Raising a lower bound a few operators at a time: the π electrons of isoxazole with its C5–H8 bond stretched to 1.25 Å

Isoxazole (C₃H₃NO, SMILES c1cnoc1, with its heavy atoms numbered from the left), with its C5–H8 bond stretched from 1.07 to 1.25 Å. Bond lengths in Å: C2–N 1.30; C1–C5 1.36. We keep 6 electrons in 5 atom-centred combinations of RHF/6-31G orbitals, and freeze the other 30. They are 1 = p(C1), 2 = p(C2), 3 = p(N), 4 = p(O), 5 = p(C5).

Let a_p and b_p remove an up and a down electron from orbital p, and E_pq = a_p†a_q + b_p†b_q. Then H = Σ h_pq E_pq + ½ Σ (pq|rs) (E_pq E_rs − δ_qr E_ps) is defined by these rounded integrals, with h_pq = h_qp and (pq|rs) = (qp|rs) = (rs|pq). Any others are set to zero. That can drop small repulsion integrals, apart from their mean field, which we add to h. With that and the rounding, this H is only a model of the active space. Energies are in millihartree.
h11 = −1714, h22 = −1769, h33 = −2035, h44 = −2411, h55 = −1850, h12 = −122, h13 = −3, h14 = −6, h15 = −128, h23 = −138, h24 = −7, h25 = −5, h34 = −105, h35 = −16, h45 = −121
(11|11) = 624, (11|22) = 318, (11|33) = 219, (11|44) = 223, (11|55) = 327, (22|22) = 629, (22|33) = 346, (22|44) = 230, (22|55) = 222, (33|33) = 739, (33|44) = 348, (33|55) = 224, (44|44) = 824, (44|55) = 343, (55|55) = 634
(12|12) = 4, (15|15) = 5, (23|23) = 5, (34|34) = 3, (45|45) = 3
(11|12) = −7, (11|13) = 3, (11|14) = 4, (11|15) = −10, (11|23) = −4, (11|25) = 3, (11|45) = −2, (22|12) = −7, (22|13) = 2, (22|14) = 2, (22|15) = −2, (22|23) = −10, (22|24) = 3, (22|25) = 2, (22|35) = 2, (33|12) = −3, (33|13) = 5, (33|14) = 2, (33|23) = −14, (33|24) = 2, (33|34) = −7, (33|35) = 6, (44|13) = 2, (44|14) = 6, (44|15) = −5, (44|23) = −2, (44|24) = 2, (44|34) = −12, (44|35) = 4, (44|45) = −11, (55|15) = −10, (55|35) = 3, (55|45) = −4

E₀ is the lowest energy of this finite-basis H for N↑ = 3 up and N↓ = 3 down electrons. Write u_p = a_p†a_p and d_p = b_p†b_p for the occupations. ⟨H⟩ is linear in the moments, the expectation values of normal-ordered products, which make up the reduced density matrices (RDMs). As H is real, we can take the state to be real, so that a product and its adjoint have the same moment. We also average every state over exchanging up and down, so that ⟨d1⟩ = ⟨u1⟩ and so on. Minimizing ⟨H⟩ over all values of the moments that meet a chosen set of necessary conditions is a semidefinite program, and gives a lower bound (the variational 2-RDM method, or bootstrap).

The N-representability conditions that we impose are:
- Sum rules: ⟨(N↑ − 3)X⟩ = ⟨(N↓ − 3)X⟩ = 0, where X is 1, a_p†a_q or b_p†b_q.
- Box bounds: a product of occupations has a moment between 0 and 1, and any other moment is within ±0.5.
- ⟨A†A⟩ ≥ 0 for each single operator A that is a product of one or two creators or annihilators.
- The square O†O has ⟨O†O⟩ ≥ 0 for every real combination O of the operators in a chosen basis, so that their moment matrix ⟨A†B⟩ is positive semidefinite. It has a block for each way of changing N↑ and N↓, up to exchanging them: a†a (with b†b and 1), a†b, aa, ba, a†a†, a†b†, a and a†. Complete blocks give the P (pair), Q (hole pair) and G (particle–hole) conditions.

This H is small enough to diagonalize, so we do that first. To make a trial state, we take the main kets of the exact lowest state, and optimize and round their amplitudes. This trial state, which we don't normalize, gives an upper bound. In its kets, pq creates the singlet pair a_p†b_q† + a_q†b_p†, and pp creates a_p†b_p†.
ψ = 50|15 23 44⟩ + 44|11 23 44⟩ + 39|15 33 44⟩ + 38|11 33 44⟩ + 32|15 22 44⟩ + 32|23 44 55⟩ − 24|22 35 44⟩ + 23|11 33 45⟩ + 22|22 44 55⟩ − 21|11 35 44⟩ + 20|11 22 44⟩ + 20|12 33 44⟩ − 19|13 22 44⟩ − 19|14 33 55⟩ + 18|33 44 55⟩ + 17|22 34 55⟩ − 17|24 33 55⟩ + 16|11 23 45⟩ − 16|12 35 44⟩ − 16|14 23 55⟩ + 16|25 33 44⟩ − 15|15 24 33⟩ + 14|12 33 45⟩ − 11|11 24 33⟩ − 11|11 25 44⟩ + 11|13 44 55⟩ + 11|15 22 34⟩ + 9|12 34 55⟩ + 9|12 44 55⟩ − 9|14 22 55⟩ + 9|22 33 45⟩ + 8|12 33 55⟩ − 8|13 22 45⟩ + 6|11 22 34⟩ + 6|11 22 45⟩ + 6|11 33 55⟩ + 6|11 34 55⟩ + 6|22 33 44⟩ − 4|11 25 34⟩ + 4|14 22 33⟩ + 4|22 33 55⟩ + 3|11 23 55⟩ − 3|11 25 33⟩ − 3|13 22 55⟩
Its energy is U ≈ −7957.617, and its correlation energy, counted from the determinant of its most occupied natural orbitals, is 59. The orbitals hold 1.09, 0.98, 1.19, 1.74 and 1.00 electrons. By the gap we mean U minus the lower bound, and by a gain or loss a rise or fall of the lower bound. We also solve with complete blocks beforehand, and use that bound and E₀ to judge our progress and decide when to stop.

We start with these operators in the basis:
Complete blocks: ba
The bound is then −8929.

At each step we look for single operators or small groups that would rule out the current minimizer, and shortlist them, mainly by cheap estimates that use ψ. We try each candidate by solving again, and keep the one that raises the bound most per operator. Those that we show or work through are picked afterwards: the winner, and a sample that favours large gains and violations. Choices are made before rounding, and ties or very near ties are broken arbitrarily. Gains, losses and computed bounds follow from the rounded gaps, so a very small gain or loss shows as zero. Moments, matrix entries, weights and other diagnostics are each rounded from unrounded values, so they can disagree in the last digits, or show as zero when small. Numbers are computed in floating point unless they are called proved. Proved bounds are rounded outwards, and the windows between them come from the printed numbers, as do percentages. By the minimizer we mean the optimal moments, taken near their analytic centre if they aren't unique.

The dual solution is a certificate: it writes ⟨H⟩ as the bound plus nonnegative terms, such as weighted squares. A term's slack is its value in ψ, so the slacks add up to the gap and show where the bound, or ψ, falls short. In a tight certificate, an operator's square can therefore have a large weight only if the operator nearly annihilates ψ. A certificate's split into squares isn't unique, so squares that we quote in different places can come from different splits.

Step 1. The gap is 971. We try 13 candidates, and show 8.
(a) The minimizer has ⟨a4†a5⟩ = 0.5 (0.21 in ψ; coefficient −484 in ⟨H⟩, counting every term with this moment), ⟨u4⟩ = 0.91, ⟨u5⟩ = 0.50, ⟨u4d5⟩ = 0.41, ⟨u5d5⟩ = 0.01 and ⟨d5a4†a5⟩ = 0.05. For O = a5†b4† + a5†b5†,
⟨O†O⟩ = [1 − ⟨u4⟩ − ⟨u5⟩ + ⟨u4d5⟩] + [1 − 2⟨u5⟩ + ⟨u5d5⟩] + 2[⟨d5a4†a5⟩ − ⟨a4†a5⟩] = 0.00 + 0.01 − 0.90 = −0.89, against 0.057 in ψ.
Adding a5†b4† and a5†b5† would constrain ⟨a4†a5⟩, whose box-bound term has slack 130. They gain 127.
(b) The minimizer has ⟨a2†a4⟩ = 0.5 (−0.11 in ψ; coefficient −28 in ⟨H⟩) and ⟨a1†a4⟩ = 0.47 (−0.11 in ψ; coefficient −24 in ⟨H⟩). For A = a4†, B = a1†, C = a2† and D = a5†,
⟨A†A⟩ = 1 − ⟨u4⟩ = 0.09
⟨A†B⟩ = −⟨a1†a4⟩ = −0.47, ⟨B†B⟩ = 1 − ⟨u1⟩ = 0.46
⟨A†C⟩ = −⟨a2†a4⟩ = −0.5, ⟨B†C⟩ = −⟨a1†a2⟩ = −0.44, ⟨C†C⟩ = 1 − ⟨u2⟩ = 0.46
⟨A†D⟩ = −⟨a4†a5⟩ = −0.5, ⟨B†D⟩ = −⟨a1†a5⟩ = −0.5, ⟨C†D⟩ = −⟨a2†a5⟩ = −0.38, ⟨D†D⟩ = 1 − ⟨u5⟩ = 0.50
So O = A + 0.8B + 0.8C + 0.8D has ⟨O†O⟩ = −3.0, against 0.30 in ψ.
Adding a1†, a2†, a4† and a5† would constrain ⟨a4†a5⟩, ⟨a1†a5⟩ and ⟨a2†a4⟩, whose box-bound terms have slack 130 + 39 + 8 = 177. They gain 328.
(c) The minimizer has ⟨d3a2†a3⟩ = 0.01 (0.24 in ψ; coefficient −56 in ⟨H⟩), ⟨u3d3⟩ = 0.00 (0.27 in ψ), ⟨a2†a3⟩ = 0.5 (0.38 in ψ; coefficient −552 in ⟨H⟩), ⟨u2⟩ = 0.54, ⟨u3⟩ = 0.50 and ⟨u2d3⟩ = 0.11. For O = a3†b3† + 0.9 a3†b2†,
⟨O†O⟩ = [1 − 2⟨u3⟩ + ⟨u3d3⟩] + 0.81[1 − ⟨u2⟩ − ⟨u3⟩ + ⟨u2d3⟩] + 1.8[⟨d3a2†a3⟩ − ⟨a2†a3⟩] = 0.00 + 0.06 − 0.88 = −0.82, against 0.052 in ψ.
Adding a3†b2† and a3†b3† would constrain ⟨a2†a3⟩, whose box-bound term has slack 56. They gain 150.
Gains from other candidates: a2†b5 and a3†b5 → 111; a1†a2† and a1†a5† → 8; a3†a4† and a4†a5† → 6; a2†b3† and a3†b3† → 150; a2†b3†, a3†b3† and a4†b3† → 166.
We keep a1†, a2†, a4† and a5†. The new certificate has a2† in the square of a4† + 0.97 a5† + 0.69 a1† + 0.68 a2†, with weight 156, and its cross terms with a2† supply −144 of the coefficient −488 of ⟨a1†a2⟩ in ⟨H⟩.

Step 2. The gap is 643. We try 13 candidates.
Terms with most slack, taking at most one from each block: the square of b5a1 + b1a5 + 0.96 b1a1 − 0.53 b5a3 + … with weight 15 has 63; the square of a2†b5 with weight 218 has 59; the square of a5†b5† with weight 243 has 43.
The off-diagonal moments that lower the minimizer's energy most, relative to ψ, are ⟨a3†a4⟩ = 0.5 (0.17 in ψ; coefficient −420 in ⟨H⟩), ⟨a1†a2⟩ = 0.29 (0.23 in ψ; coefficient −488 in ⟨H⟩) and ⟨a2†a3⟩ = 0.42 (0.38 in ψ; coefficient −552 in ⟨H⟩).
As a check, we then solve for each operator not yet in block a†, with these gains: a3† → 139.
The best of these is also the best of our candidates. We keep a3†, which puts an electron into p(N). The operator a3† + 0.9 a2† puts an electron into the bonding combination of p(N) and p(C2), φ3 + 0.9φ2 (where φ_p is orbital p), which already holds 0.93 up electrons. So its square averages to only 0.13 in ψ, against 0.41 for a3† alone. The new certificate has a3† in the square of a4† + 0.6 a5† + 0.53 a3† + 0.42 a2† + …, with weight 253, and its cross terms with a3† supply −267 of the coefficient −420 of ⟨a3†a4⟩ in ⟨H⟩.

Step 3. The gap is 504. We try 14 candidates, and show 12.
(a) The minimizer has ⟨u1a3†a5⟩ = 0.5 (−0.06 in ψ; coefficient 0 in ⟨H⟩), ⟨u1a2†a5⟩ = −0.5 (−0.08 in ψ; coefficient 12 in ⟨H⟩), ⟨u1a2†a3⟩ = 0.5 (0.22 in ψ; coefficient −16 in ⟨H⟩), ⟨u1u2⟩ = 0.07, ⟨u1u3⟩ = 0.47 and ⟨u1u5⟩ = 0.07. For O = a2a1 + a5a1 − 0.8 a3a1,
⟨O†O⟩ = ⟨u1u2⟩ + ⟨u1u5⟩ + 0.64⟨u1u3⟩ + 2⟨u1a2†a5⟩ − 1.6⟨u1a2†a3⟩ − 1.6⟨u1a3†a5⟩ = 0.07 + 0.07 + 0.30 − 1.00 − 0.80 − 0.80 = −2.16, against 0.08 in ψ.
Adding a2a1, a3a1 and a5a1 gains 14.
(b) The minimizer has ⟨d5a1†a5⟩ = 0.02 (0.18 in ψ; coefficient −40 in ⟨H⟩), ⟨u1d5⟩ = 0.07 (0.33 in ψ), ⟨u5⟩ = 0.53 (0.50 in ψ), ⟨u1⟩ = 0.53, ⟨u5d5⟩ = 0.07 and ⟨a1†a5⟩ = 0.40. For O = a5†b1† + a5†b5†,
⟨O†O⟩ = [1 − ⟨u1⟩ − ⟨u5⟩ + ⟨u1d5⟩] + [1 − 2⟨u5⟩ + ⟨u5d5⟩] + 2[⟨d5a1†a5⟩ − ⟨a1†a5⟩] = 0.01 + 0.01 − 0.76 = −0.74, against 0.066 in ψ.
Adding a5†b1† and a5†b5† gains 85.
Gains from other candidates: a2†b5, a3†b1 and a3†b5 → 65; a2†b5 and a3†b5 → 60; a1†a3†, a1†a5† and a4†a5† → 10; a1†a5† and a4†a5† → 5; a1†b1† and a1†b5† → 74; a1†b1†, a1†b5† and a5†b5† → 121; a1†b1† and a5†b1† → 74; a2†b2† and a2†b3† → 74; a2†b2† and a3†b2† → 74; a3†b2† and a3†b3† → 76.
We keep a5†b1† and a5†b5†. To see why a5†b5† and a5†b1† go together, note that a5†b5†|11 23 44⟩ = −a5†b1†|15 23 44⟩. These kets have amplitudes 44 and 50 in ψ, so they cancel in a5†b5† + 0.88 a5†b1†. Its square averages to 0.049 in ψ, against 0.18 for a5†b5† alone. The new certificate has a5†b1† in the square of a5†b5† + 0.45 a5†b1†, with weight 339, and its cross terms with a5†b1† supply −306 of the coefficient −512 of ⟨a1†a5⟩ in ⟨H⟩.

Step 4. The gap is 419. We try 29 candidates, and show 10.
Slack in each block or other part of the certificate, leaving out any that rounds to zero: box bounds 41, single operators 246, ba 93, a†b† 18, a† 21.
Terms with most slack: the square of a1†b1† with weight 336 has 45; the square of a2†b2† with weight 242 has 43.
(a) The minimizer has ⟨d1a1†a5⟩ = 0.05 (0.22 in ψ; coefficient −40 in ⟨H⟩), ⟨u1d1⟩ = 0.04 (0.22 in ψ), ⟨u1⟩ = 0.52, ⟨u5⟩ = 0.61, ⟨u1d5⟩ = 0.26 and ⟨a1†a5⟩ = 0.31. For O = a1†b1† + 0.8 a5†b1†,
⟨O†O⟩ = [1 − 2⟨u1⟩ + ⟨u1d1⟩] + 0.64[1 − ⟨u1⟩ − ⟨u5⟩ + ⟨u1d5⟩] + 1.6[⟨d1a1†a5⟩ − ⟨a1†a5⟩] = 0.00 + 0.08 − 0.42 = −0.34, against 0.057 in ψ.
Adding a1†b1† gains 36.
(b) The minimizer has ⟨d5a1†a4⟩ = 0.13 (−0.04 in ψ; coefficient 0 in ⟨H⟩), ⟨a1†a4⟩ = −0.17 (−0.11 in ψ; coefficient −24 in ⟨H⟩), ⟨u4⟩ = 0.76 and ⟨u4d5⟩ = 0.37. For O = a5†b4† − 0.8 a5†b1†,
⟨O†O⟩ = [1 − ⟨u4⟩ − ⟨u5⟩ + ⟨u4d5⟩] + 0.64[1 − ⟨u1⟩ − ⟨u5⟩ + ⟨u1d5⟩] − 1.6[⟨d5a1†a4⟩ − ⟨a1†a4⟩] = 0.00 + 0.08 − 0.48 = −0.40, against 0.13 in ψ.
Adding a5†b4† gains 43.
(c) The minimizer has ⟨u5⟩ = 0.613 (0.50 in ψ), ⟨d5a3†a5⟩ = 0.05 (−0.07 in ψ; coefficient 12 in ⟨H⟩), ⟨u3⟩ = 0.56, ⟨u3d5⟩ = 0.45, ⟨u5d5⟩ = 0.25 and ⟨a3†a5⟩ = −0.21. For O = a5†b5† − 0.6 a5†b3†,
⟨O†O⟩ = [1 − 2⟨u5⟩ + ⟨u5d5⟩] + 0.36[1 − ⟨u3⟩ − ⟨u5⟩ + ⟨u3d5⟩] − 1.2[⟨d5a3†a5⟩ − ⟨a3†a5⟩] = 0.024 + 0.100 − 0.312 = −0.188, against 0.16 in ψ.
Adding a5†b3† gains 7.
Gains from other candidates: a2†b5 and a3†b5 → 15; a1†a5† and a4†a5† → 5; a1†b2† → 0; a1†b4† → 5; a2†b3† → 1; a4†b1† → 2; a4†b5† → 20.
We keep a5†b4†, which puts a pair into p(O) and p(C5). The new certificate has a5†b4† in the square of a5†b4† − 0.24 a5†b1† + 0.24 a5†b5†, with weight 329, and its cross terms with a5†b4† supply −155 of the coefficient −484 of ⟨a4†a5⟩ in ⟨H⟩.

Step 5. The gap is 376. We try 28 candidates, and show 8.
(a) The minimizer has ⟨d4a3†a5⟩ = 0.02 (−0.12 in ψ; coefficient 16 in ⟨H⟩), ⟨a3†a5⟩ = −0.23 (−0.15 in ψ; coefficient −64 in ⟨H⟩), ⟨u3d4⟩ = 0.37 (0.51 in ψ), ⟨u3⟩ = 0.54, ⟨u4⟩ = 0.83, ⟨u5⟩ = 0.61 and ⟨u4d5⟩ = 0.47. For O = a3†b4† − 0.9 a5†b4†,
⟨O†O⟩ = [1 − ⟨u3⟩ − ⟨u4⟩ + ⟨u3d4⟩] + 0.81[1 − ⟨u4⟩ − ⟨u5⟩ + ⟨u4d5⟩] − 1.8[⟨d4a3†a5⟩ − ⟨a3†a5⟩] = 0.00 + 0.02 − 0.45 = −0.43, against 0.060 in ψ.
Adding a3†b4† gains 8.
(b) The minimizer has ⟨d1a1†a5⟩ = 0.03 (0.22 in ψ; coefficient −40 in ⟨H⟩) and ⟨u1d1⟩ = 0.01 (0.22 in ψ). For A = a1†b1†, B = a2†b1† and C = a5†b1†,
⟨A†A⟩ = 1 − 2⟨u1⟩ + ⟨u1d1⟩ = 0
⟨A†B⟩ = −⟨a1†a2⟩ + ⟨d1a1†a2⟩ = −0.34, ⟨B†B⟩ = 1 − ⟨u1⟩ − ⟨u2⟩ + ⟨u1d2⟩ = 0.19
⟨A†C⟩ = −⟨a1†a5⟩ + ⟨d1a1†a5⟩ = −0.30, ⟨B†C⟩ = −⟨a2†a5⟩ + ⟨d1a2†a5⟩ = −0.15, ⟨C†C⟩ = 1 − ⟨u1⟩ − ⟨u5⟩ + ⟨u1d5⟩ = 0.20
So O = A + 0.7B + 0.6C has ⟨O†O⟩ = −0.80, against 0.028 in ψ.
Adding a1†b1† and a2†b1† gains 87, and separately they gain 34 and 6.
Gains from other candidates: a2a1, a3a1 and a5a1 → 15; a1†a5† and a4†a5† → 5; a1†b1† → 34; a1†b1†, a1†b2† and a2†b1† → 91; a1†b1†, a2†b1† and a2†b2† → 105; a4†b3† → 5.
We keep a1†b1† and a2†b1†.

Step 6. The gap is 289.1. We try 26 candidates, and show 11.
(a) The minimizer has ⟨d2a2†a3⟩ = 0.03 (0.18 in ψ; coefficient −40 in ⟨H⟩), ⟨u2d2⟩ = 0.02 (0.16 in ψ), ⟨u2d3⟩ = 0.24 (0.36 in ψ), ⟨u2⟩ = 0.51, ⟨u3⟩ = 0.56 and ⟨a2†a3⟩ = 0.39. For O = a2†b2† + 0.8 a2†b3†,
⟨O†O⟩ = [1 − 2⟨u2⟩ + ⟨u2d2⟩] + 0.64[1 − ⟨u2⟩ − ⟨u3⟩ + ⟨u2d3⟩] + 1.6[⟨d2a2†a3⟩ − ⟨a2†a3⟩] = 0.00 + 0.11 − 0.58 = −0.47, against 0.038 in ψ.
Adding a2†b2† and a2†b3† gains 48.5, and separately they gain 18.0 and 1.3.
(b) The minimizer has ⟨a4†b5†b4a5⟩ = 0.20 (0.06 in ψ; coefficient 6 in ⟨H⟩), ⟨u5⟩ = 0.57 (0.50 in ψ), ⟨u4⟩ = 0.85 and ⟨u4d5⟩ = 0.45. For O = a4†b5† − a5†b4†,
⟨O†O⟩ = 2[1 − ⟨u4⟩ − ⟨u5⟩ + ⟨u4d5⟩] − 2⟨a4†b5†b4a5⟩ = 0.06 − 0.40 = −0.34, against 0.025 in ψ.
Adding a4†b5† gains 9.3.
(c) The minimizer has ⟨u1a2†a5⟩ = −0.5 (−0.08 in ψ; coefficient 12 in ⟨H⟩), ⟨u1a3†a5⟩ = 0.5 (−0.06 in ψ; coefficient 0 in ⟨H⟩), ⟨u1a2†a3⟩ = 0.5 (0.22 in ψ; coefficient −16 in ⟨H⟩), ⟨u1u2⟩ = 0.03, ⟨u1u3⟩ = 0.49 and ⟨u1u5⟩ = 0.09. For O = a2a1 + a5a1 − 0.7 a3a1,
⟨O†O⟩ = ⟨u1u2⟩ + ⟨u1u5⟩ + 0.49⟨u1u3⟩ + 2⟨u1a2†a5⟩ − 1.4⟨u1a2†a3⟩ − 1.4⟨u1a3†a5⟩ = 0.03 + 0.09 + 0.24 − 1.00 − 0.70 − 0.70 = −2.04, against 0.06 in ψ.
Adding a2a1, a3a1 and a5a1 gains 15.0.
Gains from other candidates: a2†b5 and a3†b5 → 9.2; a1†a5† and a4†a5† → 4.4; a1†b2† → 4.2; a1†b4† → 2.5; a2†b2† → 18.0; a2†b5† → 0.8; a3†b5† → 0.4; a5†b3† → 5.4.
We keep a2†b2† and a2†b3†. Note that a2†b2†|15 33 44⟩ = −a2†b3†|15 23 44⟩. These kets have amplitudes 39 and 50 in ψ, so they cancel in a2†b2† + 0.78 a2†b3†. Its square averages to 0.037 in ψ, against 0.18 for a2†b2† alone. The new certificate has a2†b3† in the square of a2†b2† + 0.57 a2†b3† − 0.46 a1†b1† + 0.23 a5†b5† + …, with weight 144, and its cross terms with a2†b3† supply −164 of the coefficient −552 of ⟨a2†a3⟩ in ⟨H⟩.

Step 7. The gap is 240.6. We try 25 candidates, and show 12.
Slack by part: box bounds 41, single operators 95, ba 61, a†b† 32, a† 12.
(a) The minimizer has ⟨u1a3†a5⟩ = 0.5 (−0.06 in ψ; coefficient 0 in ⟨H⟩), ⟨u1a2†a5⟩ = −0.5 (−0.08 in ψ; coefficient 12 in ⟨H⟩), ⟨u1a2†a3⟩ = 0.5 (0.22 in ψ; coefficient −16 in ⟨H⟩), ⟨u1u2⟩ = 0.08, ⟨u1u3⟩ = 0.44 and ⟨u1u5⟩ = 0.09. For O = a2a1 + a5a1 − 0.8 a3a1,
⟨O†O⟩ = ⟨u1u2⟩ + ⟨u1u5⟩ + 0.64⟨u1u3⟩ + 2⟨u1a2†a5⟩ − 1.6⟨u1a2†a3⟩ − 1.6⟨u1a3†a5⟩ = 0.08 + 0.09 + 0.28 − 1.00 − 0.80 − 0.80 = −2.15, against 0.08 in ψ.
Adding a2a1, a3a1 and a5a1 gains 14.3.
(b) The minimizer has ⟨u3d3⟩ = 0.05 (0.27 in ψ) and ⟨d3a2†a3⟩ = 0.09 (0.24 in ψ; coefficient −56 in ⟨H⟩). For A = a3†b3† and B = a2†b3†,
⟨A†A⟩ = 1 − 2⟨u3⟩ + ⟨u3d3⟩ = 0
⟨A†B⟩ = −⟨a2†a3⟩ + ⟨d3a2†a3⟩ = −0.29, ⟨B†B⟩ = 1 − ⟨u2⟩ − ⟨u3⟩ + ⟨u2d3⟩ = 0.25
So O = A + 0.7B has ⟨O†O⟩ = −0.28, against 0.019 in ψ.
Adding a3†b3† gains 40.5.
Gains from other candidates: a2†a1 and a3†a1 → 4.9; a1†a2† and a1†a5† → 5.1; a2†b4† → 1.7; a3†b3† and a3†b4† → 52.4; a3†b3† and a4†b3† → 52.4; a4†b1† → 3.9; a4†b2† → 1.1; a4†b4† → 5.5; a5†b2† → 4.4; a5†b3† → 1.0.
We keep a3†b3†, which puts a pair into p(N). Note that a3†b3†|15 22 44⟩ = −a2†b3†|15 23 44⟩. These kets have amplitudes 32 and 50 in ψ, so they cancel in a3†b3† + 0.64 a2†b3†. Its square averages to 0.014 in ψ, against 0.082 for a3†b3† alone. The new certificate has a3†b3† in the square of a3†b3† + 0.24 a2†b3† − 0.18 a2†b2† + 0.17 a1†b1† + …, with weight 360, and its cross terms with a3†b3† supply −176 of the coefficient −552 of ⟨a2†a3⟩ in ⟨H⟩.

In tables, O combines the new operators, and perhaps some already in the basis, so that its square has a negative average at the minimizer.

Step 8. The gap is 200.1. We try 22 candidates, and show 8.
Off the diagonal, the energy is lowered most by ⟨a3†a4⟩ = 0.25 (0.17 in ψ; coefficient −420 in ⟨H⟩), ⟨a1†a2⟩ = 0.30 (0.23 in ψ; coefficient −488 in ⟨H⟩) and ⟨a4†a5⟩ = 0.25 (0.21 in ψ; coefficient −484 in ⟨H⟩).
add | O | ⟨O†O⟩ | in ψ | gain
a2a1, a3a1, a5a1 | a2a1 + a5a1 − 0.8 a3a1 | −2.2 | 0.08 | 15.0
a1†a2†, a1†a3†, a1†a5† | a1†a5† + 0.7 a1†a2† − 0.7 a1†a3† | −1.6 | 0.14 | 13.6
a1†b4† | a1†b4† − a5†b5† − 0.7 a5†b1† | −0.63 | 0.035 | 4.6
a3†b4† | a3†b4† + 0.9 a3†b3† | −0.40 | 0.030 | 11.9
a4†b2† | a3†b3† − 0.8 a4†b2† + 0.5 a2†b3† | −0.38 | 0.024 | 4.1
a4†b3† | a4†b3† + 0.9 a3†b3† | −0.40 | 0.030 | 11.9
a4†b5† | a4†b5† − a5†b4† | −0.16 | 0.025 | 3.8
a5†b2† | a1†b1† − a5†b2† + 0.8 a2†b1† | −0.39 | 0.21 | 8.2
We keep a3†b4†, which puts a pair into p(N) and p(O). Note that a3†b4†|15 22 34⟩ = a2†b3†|15 23 44⟩. These kets have amplitudes 11 and 50 in ψ, so they cancel in a3†b4† − 0.22 a2†b3†. Its square averages to 0.027 in ψ, against 0.048 for a3†b4† alone. The new certificate has a3†b4† in the square of a3†b4† + 0.16 a3†b3† + 0.14 a5†b5† − 0.13 a2†b3† + …, with weight 178.

Step 9. The gap is 188.2. We try 22 candidates.
As a check, we then solve for each operator not yet in block a†b†, with these gains: a1†b2† → 2.3; a1†b3† → 9.0; a1†b4† → 7.2; a1†b5† → 1.9; a2†b4† → 6.3; a2†b5† → 5.4; a3†b1† → 9.0; a3†b2† → 10.5; a3†b5† → 4.0; a4†b1† → 3.4; a4†b2† → 5.0; a4†b3† → 5.8; a4†b4† → 7.7; a4†b5† → 3.2; a5†b2† → 6.4; a5†b3† → 4.6.
The best of these is also the best of our candidates. We keep a3†b2†, which puts a pair into p(C2) and p(N). Note that a2†b2†|15 33 44⟩ = −a3†b2†|15 23 44⟩. These kets have amplitudes 39 and 50 in ψ, so they cancel in a2†b2† + 0.78 a3†b2†. Its square averages to 0.037 in ψ, against 0.18 for a2†b2† alone. The new certificate has a3†b2† in the square of a3†b2† + 0.73 a2†b2† + 0.49 a3†b3† − 0.31 a3†b4† + …, with weight 80, and its cross terms with a3†b2† supply −195 of the coefficient −552 of ⟨a2†a3⟩ in ⟨H⟩.

Step 10. The gap is 177.7. We try 21 candidates, and show 6.
Terms with most slack: the square of a1†a2† with weight 194 has 31; the square of a2†b1† + 0.79 a5†b4† − 0.78 a5†b1† − 0.76 a5†b5† + … with weight 64 has 21.
add | O | ⟨O†O⟩ | in ψ | gain
a2†a1, a3†a1 | a3†a1 + 0.6 a2†a1 | −0.41 | 0.070 | 6.5
a1†b4† | a1†b4† − a5†b5† − 0.7 a5†b1† | −0.53 | 0.035 | 8.6
a2†b5† | a1†b1† − 0.8 a2†b5† + 0.8 a5†b1† | −0.29 | 0.084 | 8.5
a3†b1† | a3†b1† − 0.9 a1†b1† − 0.9 a5†b1† | −0.38 | 0.085 | 10.1
a4†b4† | a4†b4† − 0.9 a3†b4† | −0.26 | 0.064 | 10.3
a5†b2† | a1†b1† + 0.8 a2†b1† − 0.8 a5†b2† | −0.27 | 0.16 | 8.4
We keep a4†b4†, which puts a pair into p(O).

Step 11. The gap is 167.4. We try 20 candidates, and show 7.
(a) The minimizer has ⟨u1a2†a3⟩ = 0.5 (0.22 in ψ; coefficient −16 in ⟨H⟩), ⟨u1u3⟩ = 0.51 (0.34 in ψ), ⟨u1⟩ = 0.51 and ⟨u1u2⟩ = 0. For O = a3†a1 + 0.6 a2†a1,
⟨O†O⟩ = [⟨u1⟩ − ⟨u1u3⟩] + 0.36[⟨u1⟩ − ⟨u1u2⟩] − 1.2⟨u1a2†a3⟩ = 0.00 + 0.18 − 0.60 = −0.42, against 0.070 in ψ.
Adding a2†a1 and a3†a1 gains 6.8.
(b) The minimizer has ⟨u5a1†a4⟩ = 0.5 (−0.14 in ψ; coefficient 0 in ⟨H⟩), ⟨u4⟩ = 0.85, ⟨u5⟩ = 0.54, ⟨u1u5⟩ = 0.05, ⟨u4u5⟩ = 0.39 and ⟨a1†a4⟩ = −0.11. For O = a1†a5† − a4†a5†,
⟨O†O⟩ = [1 − ⟨u1⟩ − ⟨u5⟩ + ⟨u1u5⟩] + [1 − ⟨u4⟩ − ⟨u5⟩ + ⟨u4u5⟩] − 2[⟨u5a1†a4⟩ − ⟨a1†a4⟩] = 0.00 + 0.00 − 1.22 = −1.22, against 0.11 in ψ.
Adding a1†a5† and a4†a5† gains 4.9.
Gains from other candidates: a1†a2†, a1†a3† and a1†a5† → 13.3; a1†b5† → 1.2; a3†b1† → 10.7; a4†b1† → 4.4; a4†b5† → 1.1.
We keep a3†b1†, which puts a pair into p(C1) and p(N). The operator a3†b1† + 0.9 a2†b1† puts an electron into the bonding combination of p(N) and p(C2), φ3 + 0.9φ2, which already holds 0.93 up electrons. So its square averages to only 0.060 in ψ, against 0.17 for a3†b1† alone. The new certificate has a3†b1† in the square of a3†b1† − 0.95 a2†b3† + 0.95 a3†b2† + 0.88 a2†b1† + 0.27 a3†b4† + …, with weight 29, and its cross terms with a3†b1† supply −16 of the coefficient −24 of ⟨a1†a4⟩ in ⟨H⟩.

Step 12. The gap is 156.7. We try 19 candidates, and show 7.
Gains from some candidates: a2a1, a3a1 and a5a1 → 15.4; a1†a2†, a1†a3† and a1†a5† → 14.0; a1†a5† and a4†a5† → 4.9; a1†b3† → 5.7; a1†b4† → 4.3; a4†b1† → 7.0; a5†b3† → 2.6.
A larger group can help where its members can't. So when progress is slow, we may also add many of a block's operators at once, and repeatedly drop those that the certificate needs least. Of the groups along the way that are small enough for one step (never over 14) and keep over 15% of the gain that the pruning starts with, we take the one that gains most per operator. Blocks that are hardly violated or lack fewer than four operators are left out. A dash means that the operators added gain too little to be worth pruning, or that pruning left no such group.
block | lowest eigenvalue if complete | missing operators | gain from all | group left by pruning | its gain | per operator
a†a | −2.1 | 51 | 142.8 | 1, u1, a1†a2, u3, u5, d1, b1†b5, b2†b1, d2, d3, b5†b1, d5 | 45.7 | 3.8
a†b | −0.69 | 25 | 37.5 | a1†b3, a1†b4, a1†b5, a3†b1, a3†b3, a3†b5, a4†b1, a4†b2, a4†b3, a4†b5, a5†b1, a5†b2, a5†b3, a5†b5 | 12.5 | 0.89
aa | −1.3 | 10 | 44.8 | a2a1, a3a1, a4a1, a5a1, a3a2, a4a2, a5a2, a4a3, a5a4 | 41.2 | 4.6
a†a† | −1.3 | 10 | 75.2 | a1†a2†, a1†a3†, a1†a4†, a1†a5†, a2†a3†, a2†a4†, a2†a5†, a3†a4†, a3†a5†, a4†a5† | 75.2 | 7.5
a†b† | −0.72 | 13 | 29.4 | a4†b1†, a4†b2† | 9.0 | 4.5
We keep a1†a2†, a1†a3†, a1†a4†, a1†a5†, a2†a3†, a2†a4†, a2†a5†, a3†a4†, a3†a5† and a4†a5†.

Step 13. The gap is 81.5. We try 19 candidates, and show 8.
Off the diagonal, the energy is lowered most by ⟨a4†a5⟩ = 0.239 (0.211 in ψ; coefficient −484 in ⟨H⟩), ⟨a3†a4⟩ = 0.202 (0.170 in ψ; coefficient −420 in ⟨H⟩), ⟨a1†a2⟩ = 0.244 (0.232 in ψ; coefficient −488 in ⟨H⟩) and ⟨d3a3†a5⟩ = −0.20 (−0.09 in ψ; coefficient 24 in ⟨H⟩).
add | O | ⟨O†O⟩ | in ψ | gain
a4†a1, b4†b1 | a4†a1 − b4†b1 | −0.23 | 0.13 | 0.1
a1†b5, a2†b5, a3†b5 | a2†b5 + 0.9 a1†b5 + 0.8 a3†b5 | −0.30 | 0.071 | 0.7
a4†b1, a4†b3 | a4†b1 − 0.8 a4†b3 | −0.16 | 0.12 | 0.8
a1†b4† | a1†b4† + 0.9 a3†b4† − 0.6 a5†b5† | −0.33 | 0.11 | 4.7
a3†b5† | a3†b4† + a3†b5† − 0.6 a5†b5† | −0.46 | 0.089 | 4.6
a4†b5† | a4†b5† − a5†b4† | −0.16 | 0.025 | 4.8
a5†b2† | a1†b1† − 0.7 a5†b2† + 0.6 a2†b1† + 0.6 a5†b4† | −0.22 | 0.041 | 1.3
a5†b3† | a5†b5† − 0.8 a5†b3† + 0.6 a5†b1† | −0.33 | 0.050 | 5.5
We keep a5†b3†, which puts a pair into p(N) and p(C5).

Steps 14 to 17, showing only what we keep:
step | gap | add | O | ⟨O†O⟩ | in ψ | gain
14 | 76.0 | a4†b3† | a3†b4† − a4†b3† | −0.49 | 0.033 | 4.9
15 | 71.1 | a4†b1† | a4†b1† − 0.9 a5†b5† + 0.6 a5†b3† | −0.31 | 0.047 | 3.6
16 | 67.5 | a4†b5† | a4†b5† − a5†b4† | −0.20 | 0.025 | 3.9
17 | 63.6 | a4†b2† | a4†b2† + 0.9 a4†b4† − 0.8 a3†b3† | −0.32 | 0.038 | 2.4

Step 18. The gap is 61.2. We try 28 candidates, and show 7.
Slack by part: ba 17, a†a† 22, a†b† 22.
Terms with most slack: the square of a1†a2† + 0.92 a3†a4† + 0.81 a2†a3† + 0.79 a4†a5† + … with weight 74 has 12; the square of a2†b1† + 0.87 a4†b3† − 0.82 a4†b4† − 0.69 a5†b1† + … with weight 45 has 11; the square of b2a2 + 0.71 b3a3 − 0.58 b3a2 − 0.58 b2a3 + … with weight 61 has 5.
Gains from some candidates: a1†a2, a5†a2 and b5†b2 → 0.0; a1†b2†, a2†b5† and a5†b2† → 4.9; a1†b3† → 1.0; a1†b5† → 0.9; a1†b5†, a2†b5† and a5†b2† → 5.1; a2†b5† → 1.3; a5†b2† → 1.7.
We again try pruning whole blocks.
block | lowest eigenvalue if complete | missing operators | gain from all | group left by pruning | its gain | per operator
a†a | −0.36 | 51 | 50.4 | 1, u1, u2, u5, d1, b1†b2, b1†b5, b2†b1, d2, b3†b2, b5†b1, b5†b4, d5 | 19.7 | 1.5
a†b | −0.36 | 25 | 20.1 | a1†b1, a1†b3, a1†b4, a1†b5, a2†b2, a2†b3, a2†b4, a3†b1, a3†b3, a3†b5, a4†b1, a4†b3, a5†b1, a5†b3 | 9.0 | 0.64
a†b† | −0.38 | 8 | 5.9 | a1†b2†, a5†b2† | 4.0 | 2.0
We keep a1†b2† and a5†b2†.

Step 19. The gap is 57.2. We try 23 candidates, and show 4.
Off the diagonal, the energy is lowered most by ⟨a3†a4⟩ = 0.189 (0.170 in ψ; coefficient −420 in ⟨H⟩) and ⟨a4†a5⟩ = 0.227 (0.211 in ψ; coefficient −484 in ⟨H⟩).
Gains from some candidates: a4†a1, a4†a2 and b4†b2 → 0.1; a3†b2, a4†b1 and a5†b5 → 1.5; a1†b5† → 1.6; a2†b4† → 0.7.
We again try pruning whole blocks.
block | lowest eigenvalue if complete | missing operators | gain from all | group left by pruning | its gain | per operator
a†a | −0.27 | 51 | 46.6 | 1, u1, a1†a2, a1†a5, u2, a4†a3, d1, d2, b2†b3, b3†b2, b4†b5, d5 | 21.8 | 1.8
a†b | −0.16 | 25 | 17.3 | a1†b3, a1†b4, a1†b5, a2†b2, a3†b1, a3†b2, a3†b5, a5†b1, a5†b3 | 7.4 | 0.82
a†b† | −0.17 | 6 | 1.9 | – | – | –
We keep the constant, u1, a1†a2, a1†a5, u2, a4†a3, d1, d2, b2†b3, b3†b2, b4†b5 and d5.

At step 17 we also tried adding many operators at once and pruning them, but got no better small group. With 46 operators added, the bound is −7993.0 and the gap is 35.4. We stop here to keep the program small.

Gains from completing one block: a†a → 24.8; a†b → 12.4; aa → 0.0; a†b† → 2.8.
Completing every block, which gives all of P, Q and G, would leave a gap of 5.55. Adding the T1 and T2 conditions as well, ⟨O†O + OO†⟩ ≥ 0 for every cubic O, would leave 1.624.

A cheaper search takes the candidate with the highest score per operator at each step, without trying the others. Let −v be the lowest eigenvalue that the candidate's block would have at the minimizer, and s the average in ψ of that eigenvector's square. From the same start, each score picks up to 13 operators, and stops sooner if it finds no candidate that fits. These are its picks, and the gap after each:
By the violation v: a3†a4† and a4†a5† → 965; a2†a3† → 961; a2†a5† → 957; a3†a5† → 953; a2†a4† → 947; a1†a3† → 944; a1†a2† → 892; a1†a4† → 683; a1†a5† → 417; a2†b5 and a3†b5 → 360; a4†b5 → 346.
By the relative violation v/(v + s): a3†a4† and a4†a5† → 965; a2†a3† → 961; a2†a4† → 960; a1†a4† → 960; a3†a5† → 959; a1†a3† → 838; a1†a5† → 835; a2†a5† → 585; a1†a2† → 417; a3†b4† and a4†b5† → 416; a4†b3† → 415.
By their product v²/(v + s): a3†a4† and a4†a5† → 965; a2†a3† → 961; a2†a5† and a3†a5† → 953; a2†a4† → 947; a1†a3† → 944; a1†a2† → 892; a1†a4† → 683; a1†a5† → 417; a2†b5 and a3†b5 → 360; a4†b5 → 346.
The search above left 200.1 after 13 operators.

The sum-of-squares certificate for the conditions that we chose, rounded to rational numbers and verified in exact arithmetic, proves E₀ ≥ −7993.1. These are some of its main squares:
weight | operator | slack
322 | a5†b5† + 0.45 a5†b1† + 0.3 a5†b4† + 0.2 a3†b2† + … | 1.4
279 | a2†b2† + 0.36 a2†b3† + 0.19 a1†b2† + 0.18 a3†b2† + … | 2.4
213 | a1†b1† + 0.47 a5†b1† + 0.23 a2†b1† − 0.2 a3†b2† + … | 0.9
195 | d1 + 0.85 d2 + 0.69 d5 − 1.85 + … | 7.7
182 | b5a5 − 0.33 b5a1 − 0.33 b1a5 − 0.29 b5a4 + … | 1.4
161 | b2a2 − 0.44 b3a2 − 0.44 b2a3 + 0.43 b3a3 + … | 2.5

With the trial state, we have proved −7993.1 ≤ E₀ ≤ −7957.6, a window of 35.5, or 60% of ψ's correlation energy. Our earlier diagonalization gave E₀ ≈ −7959.2, so the lower bound is off by 33.9 and the upper by 1.6.